Temple and Schur bounds for Fe₄ as a cubane

All 4 sites are Fe³⁺ (s = 5/2). H = Σ J Sᵢ·Sⱼ over 6 bonds (model values, cm⁻¹):
J = 30 on 1–2, 1–4, 3–4
J = 20 on 1–3, 2–3, 2–4
Bound E(S), the lowest energy of total spin S, and find the ground state's spin.

Bounds are rounded outwards (lower ones down, upper ones up), and the squared elements w and the terms of Schur's sum are rounded up. Errors and differences come from the printed numbers.

With S(…) summing spins, H is H₀ = 20 S₁·S₃ + 30 S(1,3)·S₄ + 20 S(1,3,4)·S₂ plus V = 10 S₁·S₂. If S(1,3) and S(1,3,4) have spins a and b, H₀ has Kambe's levels ε = −5 a(a+1) + 5 b(b+1) + 10 S(S+1) − 393.75. Also 10 S₁·S₂ ≥ −10×(5/2)×(5/2 + 1) = −87.5.

By Weyl, a sector's nth level is at least its nth ε − 87.5; ρ is this bound for n = 2. Its first Kambe state has ⟨H⟩ = η ≥ E, where each bond of V adds J × projection factors × the dot product of the groups it joins. V's squared elements w to other states follow from 6j symbols, and only nonzero ones are listed. Temple gives E ≥ η − Σw/(ρ − η) if η < ρ. The Schur complement gives E ≥ L if L < ρ and Σ w/(ε − 87.5 − L) ≤ η − L.

S = 0, 6 multiplets: (a, b) = (5, 5/2) at ε = −500, (4, 5/2) at −450, (3, 5/2) at −410, (2, 5/2) at −380, …
  η = −500 + 10×(6/7)×(−35/4) = −575, and ρ = −537.5.
  To (4, 5/2) at −450: w = 10²×275/144 < 191
  Temple: E ≥ −575 − 191/37.5 ≥ −580.10.
  Schur: L = −579.55 works, as 191/42.05 ≤ 4.543 ≤ 4.55.

S = 1, 15 multiplets: (a, b) = (5, 5/2) at ε = −480, (4, 3/2) at −455, (5, 7/2) at −445, (4, 5/2) at −430, …
  η = −480 + 10×(6/7)×(−31/4) = −3825/7, between −546.4286 and −546.4285, and ρ = −542.5.
  To (4, 3/2) at −455: w = 10²×77/54 < 142.6
  To (5, 7/2) at −445: w = 10²×75/98 < 76.531
  To (4, 5/2) at −430: w = 10²×10571/7056 < 149.82
  To (4, 7/2) at −395: w = 10²×25/2646 < 0.94483
  Temple: E ≥ −546.4286 − 369.89583/3.9285 ≥ −640.59, worse than Weyl's −567.5.
  Schur: L = −560.55 works, as 142.6/18.05 + 76.531/28.05 + 149.82/43.05 + 0.94483/78.05 ≤ 7.9003 + 2.7284 + 3.4802 + 0.0122 = 14.1211 ≤ 14.1214.

Diagonalization certifies −577.6242 ≤ E(0) ≤ −577.6241. Errors from that upper end, relative to η − E ≈ −575 + 577.6241 = 2.6241, with Schur and Ritz keeping the lowest Kambe states exactly:
  Weyl: ≥ −587.5 (376%)
  Temple: ≥ −580.10 (94%)
  1 state: ≥ −579.55 (73%), ≤ −575 (100%)
  2 states: ≥ −577.74 (4.4%), ≤ −577.46 (6.3%)
  3 states: ≥ −577.6294 (0.20%), ≤ −577.6159 (0.31%)
  5 states: ≥ −577.6243 (<0.01%), ≤ −577.6241 (<0.01%)
Second-order perturbation theory, −575 − 191/50 ≈ −578.82, is too low by 46% of η − E.

For other spins Weyl gives E(2) ≥ −527.5 from (5, 5/2), E(3) ≥ −467.5 from (5, 5/2), E(4) ≥ −387.5 from (5, 5/2), and no less for the rest. So S = 0 is lowest, by between −560.55 + 577.6241 = 17.0741 and −546.4285 + 577.6242 = 31.1957 cm⁻¹.